Two-dimensional H₂⁺ at a bond length of 1 in a trap, odd in z: finding a lower bound with a short, complete proof

An electron moves in the xz plane around two fixed nuclei on the z axis: A, of charge 1, at z = −0.5, and B, of charge 1, at z = 0.5. Its distances are a from A, b from B and r from the origin. A harmonic trap of frequency 4 is centred on the origin. E is the lowest level that is odd in z. In atomic units, without the constant Coulomb energy between A and B,
  H = −∇²/2 + V, with V = −1/a − 1/b + 8r².
A large variational calculation gives E ≈ 1.80329 (computed). The task is to prove a lower bound without a basis set.

Use the elliptic coordinates λ = a + b and μ = a − b, and let p = λ² − μ², so that λ ≥ 1, −1 ≤ μ ≤ 1 and V = 2(−1 + λ² + μ²) − 4λ/p. The lowest state is unique and has no nodes beyond those that its symmetry forces, so it is χ times a function of λ and μ that is even in μ, where χ = z. As ∇²χ = 0, ∇²(χf) = χΔf, where Δf = ∇²f + 2∇χ·∇f/χ. Then
  |∇λ|² = 4(λ² − 1)/p, |∇μ|² = 4(1 − μ²)/p, ∇λ·∇μ = 0, Δλ = 12λ/p − 8/(λp), Δμ = 8/(μp) − 12μ/p.

The local energy of φ = χ exp(−S) is
  W = Hφ/φ = V + ΔS/2 − |∇S|²/2.
For any state ψ of this form, integration by parts gives ⟨ψ|H − W|ψ⟩ = ∫|∇ψ − ψ∇φ/φ|²/2 ≥ 0, so E ≥ inf W (Barta's inequality). Here S must be finite inside the region. It may have cusps, but no kink across a line, which would add a delta function to W. To be checked by hand, the proof must be short, so allow at most 30 terms in the numerator of W minus a constant, as one fraction in λ and μ. Limits are for ε → 0⁺. Proved bounds are rounded outwards.

A beam search adds simple terms to S one at a time, within that limit, with constants sized from the variational calculation. At each step it keeps up to three forms of S, judged by their gap to the computed E and the length of the numerator, and in all it tries about 80. The steps below retrace the winning form, and show in hindsight that all but the last fall short of the final bound. Each new term is compared with others that are picked afterwards, from those that do clearly worse, or from the best few of those that are too long for the search.

Start with S = αλ, for which
  W = −4α/(λp) − 2α²(λ² − 1)/p + 2(−1 + λ² + μ²) + 2(3α − 2)λ/p.
A search over simple configurations finds a few that bound inf W from above.
  At λ = 1, μ = 0 (between A and B, in the midplane), W is W₁ = 2α − 4.
  At λ = 1.5, μ = 1 (on the axis, 0.25 from B), W is W₂ = −2α² + 76α/15 − 3/10.
So inf W ≤ 2W₁/3 + W₂/3 = −2α²/3 + 136α/45 − 83/30 = 889/1350 − 2(15α − 34)²/675. Whatever the coefficients, that is at most 0.7.

Some candidates for a term βf, with all the coefficients optimized (computed):
  f | terms in the numerator | best β | inf W
  1/(3 + λ + μ) + 1/(3 + λ − μ) | 53 | 1.9 | 0.86
  1/λ | 9 | no gain (meaning under about 1% of what is left to gain)
  ln(0.3 + μ²) | 17 | 0.045 | 1.24
  ln(λ) | 8 | −0.19 | 0.49
  ln(λ² + μ²) | 19 | 0.12 | 0.84
Another candidate within the limit, μ²/(1 + μ²), does better at this step. But the winning form has f = ln(0.3 + μ²), for which Δf = (8(3 − 4μ²)/(0.3 + μ²) + 16(μ⁴ − μ²)/(0.3 + μ²)²)/p, so that S = αλ + β ln(0.3 + μ²) and
  W = −4α/(λp) − 2α²(λ² − 1)/p + 2(−1 + λ² + μ²) + 2(3α − 2)λ/p + 4β(1 − μ²)/(p(0.3 + μ²)) + 8β/(p(0.3 + μ²)) − 12βμ²/(p(0.3 + μ²)) − 8(β² + β)μ²(1 − μ²)/(p(0.3 + μ²)²).
A search over simple configurations finds a few that bound inf W from above.
  At λ = 1.25, μ = 1 (on the axis, 0.13 from B), W is W₁ = −2α² + 344α/45 − 640β/117 − 415/72.
  At λ = 1, μ = 0 (between A and B, in the midplane), W is W₂ = 2α + 40β − 4.
So inf W ≤ 117W₁/133 + 16W₂/133 = −234α²/133 + 4632α/665 − 5907/1064, which is concave. Whatever the coefficients, that is at most 1.35.

Some candidates for a term γf, with all the coefficients optimized (computed):
  f | terms in the numerator | best γ | inf W
  μ²/λ | 25 | no gain
  μ²/(3 + λ) | 41 | −0.085 | 1.25
  1/(1.5 + μ) + 1/(1.5 − μ) | 37 | −0.015 | 1.29
  λ² | 20 | 0.17 | 1.46
  1/λ² | 26 | 0.045 | 1.29
  μ⁴ | 19 | −0.011 | 1.28
The winning form has f = λ², for which Δf = 8(4λ² − 3)/p, so that S = αλ + β ln(0.3 + μ²) + γλ² and
  W = −4α/(λp) + 4γ(λ² − 1)/p − 8γ/p + 2(−1 + λ² + μ²) + 2(3α − 2)λ/p + 12γλ²/p + 4β(1 − μ²)/(p(0.3 + μ²)) + 8β/(p(0.3 + μ²)) − 12βμ²/(p(0.3 + μ²)) − 8(β² + β)μ²(1 − μ²)/(p(0.3 + μ²)²) − 2(α + 2γλ)²(λ² − 1)/p.
A search over simple configurations finds a few that bound inf W from above.
  At λ = 1, μ = 1 − ε (at B), εW tends to C₁ = α − 20β/13 + 2γ − 2, which must not be negative.
  At λ = 1.5, μ = 0.5 (0.50 from B), W is W₁ = −5α²/4 − 15αγ/2 − 300β²/121 − 45γ²/4 + 19α/6 + 580β/121 + 12γ.
So inf W ≤ W₁ + 5C₁/2 = −5α²/4 − 15αγ/2 − 300β²/121 − 45γ²/4 + 17α/3 + 1490β/1573 + 17γ − 5, which is concave. Whatever the coefficients, that is at most 1.52.

Some candidates for a term δf, with all the coefficients optimized (computed):
  f | terms in the numerator | best δ | inf W
  μ⁴ | 22 | −0.0070 | 1.48
  μ⁶ | 24 | −0.0055 | 1.50
  1/(0.5 + λ + μ) + 1/(0.5 + λ − μ) | 82 | −0.0053 | 1.47
  ln(1.5 + μ) + ln(1.5 − μ) | 32 | 0.022 | 1.48
  1/λ | 26 | −0.39 | 1.69
  μ²/λ | 29 | no gain
  ln(λ) | 23 | 0.93 | 1.70
The winning form has f = ln(λ), for which Δf = 4(2 − 1/λ²)/p, so that S = αλ + β ln(0.3 + μ²) + γλ² + δ ln(λ).
The optimum has α ≈ 0.222, β ≈ 0.0793, γ ≈ 0.484 and δ ≈ 0.933, and gives inf W ≈ 1.705. To leave room to round the coefficients, aim for E ≥ 1.7. No short proof of that is found, so settle for E ≥ 1.67.

Round the coefficients to fractions one at a time, optimizing the rest again. Repeat with larger denominators, and keep the shortest proof found. With S = 0.235λ + 0.08 ln(0.3 + μ²) + 0.48λ² + 0.93 ln(λ),
  p(V − 1.67) = −4λ − 3.67λ² + 2λ⁴ + 3.67μ² − 2μ⁴
  pΔS/2 = −1.86/λ² − 0.94/λ − 2.04 + 1.41λ + 7.68λ² + 0.96/(0.3 + μ²) − 1.28μ²/(0.3 + μ²) − 0.64μ²/(0.3 + μ²)² + 0.64μ⁴/(0.3 + μ²)²
  p|∇S|²/2 = 2(0.93/λ + 0.235 + 0.96λ)²(λ² − 1) + 0.0512μ²(1 − μ²)/(0.3 + μ²)²
The variables separate, as p(W − 1.67) = F + G with
  F = −0.1302/λ² − 0.0658/λ − 0.08815 − 2.5618λ + 2.17155λ² − 0.9024λ³ + 0.1568λ⁴
  G = 3.67μ² − 2μ⁴ + 0.96/(0.3 + μ²) − 1.28μ²/(0.3 + μ²) − 0.6912μ²/(0.3 + μ²)² + 0.6912μ⁴/(0.3 + μ²)²
Numerically, F is lowest near λ = 1.00, at −1.4200, and G near μ = 1.00, at 1.4238. As p > 0, it is enough to prove F ≥ −1.422 and G ≥ 1.422.
Clearing the denominators of F,
  N = 20000λ²(1.422 + F) = −2604 − 1316λ + 26677λ² − 51236λ³ + 43431λ⁴ − 18048λ⁵ + 3136λ⁶
Put λ = 1 + v, with v ≥ 0. Then
  N = 40 + 630v + 115v² + 4728v³ + 231v⁴ + 768v⁵ + 3136v⁶
Clearing the denominators of G,
  M = 500(3 + 10μ²)²(G − 1.422) = 8001 − 31905μ² + 560μ⁴ + 123500μ⁶ − 100000μ⁸
Using the symmetry, take 0 ≤ μ ≤ 1. Then
  M = 2000μ²(1 − μ²)(2 − 5μ²)² + 1994(1 − μ⁴)(2 − 5μ²)² + 5(1 − μ²)(5 + 1306μ⁴ + 30μ⁶) + 156μ⁴
In the final forms, every term is a product of squares and of factors that are nonnegative in the allowed ranges, so W ≥ 1.67 everywhere, and E ≥ 1.67.